Temple's inequality by Wick ordering in two dimensions

(a) A particle in two dimensions has H = −∇² + V with V = x⁴/10 − x²y/4 + y² (ħ²/2m = 1). E₀ is its lowest energy. Enclose E₀ from the mean and variance of H in a Gaussian.
(b) As in (a), with V = x⁴/10 − x²y/4 + x² + y².
(c) As in (a), with V = x⁴/10 − x²y/4 + 4x² + y².

Bounds are rounded outwards (lower ones down, upper ones up), and energy variances are rounded up. Gaps and percentages come from the rounded numbers as printed.

(a) The ground state is unchanged by every reversal of coordinates that keeps V; let E₁ be the next such level. With V₀ = 4x²/25 + 16y²/25,
  V − V₀ = (1/10)(x² − 5y/4 − 1)² + x²/25 + (163/800)(y − 100/163)² − 144/815
V₀'s first such excited state is the one that grows as x² times its Gaussian, at 2/5 + 4/5 + 4/5 + 4/5 = 14/5, so E₁ ≥ 14/5 − 144/815 > 13/5 = ρ. If E₁ ≥ ρ, then (H − E₀)(H − ρ) ≥ 0, so a state of mean energy η < ρ and variance σ² gives Temple's bounds η − σ²/(ρ − η) ≤ E₀ ≤ η.

If a Gaussian φ² gives x the variance α, the Wick powers :x²: = x² − α, :x³: = x³ − 3αx and :x⁴: = x⁴ − 6αx² + 3α² are orthogonal, with ⟨(:xⁿ:)²⟩ = n!αⁿ. Mixed powers are their products. In them, the constant term of Hφ/φ is η and the rest gives σ².

Take φ = e^(−x²/2 − y²/2), with variances (1/2, 1/2). Then
  Hφ/φ = x⁴/10 − x²y/4 − x² + 2
    = (1/10):x⁴: − (1/4):x²y: − (7/10):x²: − (1/8):y: + 63/40
  σ² = (1/10)²(3/2) + (1/4)²(1/4) + (7/10)²(1/2) + (1/8)²(1/2) ≤ 0.284
with 86% of that from :x²:. So η = 63/40 and E₀ ≥ 63/40 − 0.284/(13/5 − 63/40) = 10643/8200 > 1.297.

Take φ = e^(−x²/3 − y²/2), with variances (3/4, 1/2). Then
  Hφ/φ = x⁴/10 − x²y/4 − 4x²/9 + 5/3
    = (1/10):x⁴: − (1/4):x²y: + (1/180):x²: − (3/16):y: + 721/480
  σ² = (1/10)²(243/32) + (1/4)²(9/16) + (1/180)²(9/8) + (3/16)²(1/2) ≤ 0.129
with 59% of that from :x⁴:. So η = 721/480 and E₀ ≥ 721/480 − 0.129/(13/5 − 721/480) > 1.384.

So 1.384 ≤ E₀ ≤ 1.503, a gap of 8.1% of the zero-point energy. Numerically (uncertified) E₀ ≈ 1.4755. On the same scale the lower bounds 1.297 and 1.384 miss it by 12% and 6.2%, and the upper bounds 1.575 and 1.503 by 6.7% and 1.9%.

(b) With V₀ = x² + 49y²/64,
  V − V₀ = (1/10)(x² − 5y/4)² + 5y²/64
V₀'s first such excited state is the one that grows as y times its Gaussian, at 1 + 7/8 + 7/4 = 29/8, so E₁ ≥ 29/8 = ρ.

Take φ = e^(−x²/2 − y²/2), with variances (1/2, 1/2). Then
  Hφ/φ = x⁴/10 − x²y/4 + 2
    = (1/10):x⁴: − (1/4):x²y: + (3/10):x²: − (1/8):y: + 83/40
  σ² = (1/10)²(3/2) + (1/4)²(1/4) + (3/10)²(1/2) + (1/8)²(1/2) ≤ 0.0835
with 54% of that from :x²:. So η = 83/40 and E₀ ≥ 83/40 − 0.0835/(29/8 − 83/40) = 12531/6200 > 2.0211.

Take φ = e^(−7x²/12 − y²/2), with variances (3/7, 1/2). Then
  Hφ/φ = x⁴/10 − x²y/4 − 13x²/36 + 13/6
    = (1/10):x⁴: − (1/4):x²y: − (131/1260):x²: − (3/28):y: + 6077/2940
  σ² = (1/10)²(1944/2401) + (1/4)²(9/49) + (131/1260)²(18/49) + (3/28)²(1/2) ≤ 0.0293
with 39% of that from :x²y:. So η = 6077/2940 and E₀ ≥ 6077/2940 − 0.0293/(29/8 − 6077/2940) > 2.0482.

So 2.0482 ≤ E₀ ≤ 2.0671, a gap of 0.92% of the zero-point energy. Numerically (uncertified) E₀ ≈ 2.06035. On the same scale the lower bounds 2.0211 and 2.0482 miss it by 1.9% and 0.59%, and the upper bounds 2.0750 and 2.0671 by 0.71% and 0.33%.

(c) With V₀ = 4x² + 49y²/64,
  V − V₀ = (1/10)(x² − 5y/4)² + 5y²/64
V₀'s first such excited state is the one that grows as y times its Gaussian, at 2 + 7/8 + 7/4 = 37/8, so E₁ ≥ 37/8 = ρ.

Take φ = e^(−x² − y²/2), with variances (1/4, 1/2). Then
  Hφ/φ = x⁴/10 − x²y/4 + 3
    = (1/10):x⁴: − (1/4):x²y: + (3/20):x²: − (1/16):y: + 483/160
  σ² = (1/10)²(3/32) + (1/4)²(1/16) + (3/20)²(1/8) + (1/16)²(1/2) ≤ 0.00961
with 41% of that from :x²y:. So η = 483/160 and E₀ ≥ 483/160 − 0.00961/(37/8 − 483/160) > 3.0127.

So 3.0127 ≤ E₀ ≤ 3.0188, a gap of 0.20% of the zero-point energy. Numerically (uncertified) E₀ ≈ 3.01705. On the same scale the lower bound misses it by 0.14%, and the upper by 0.058%.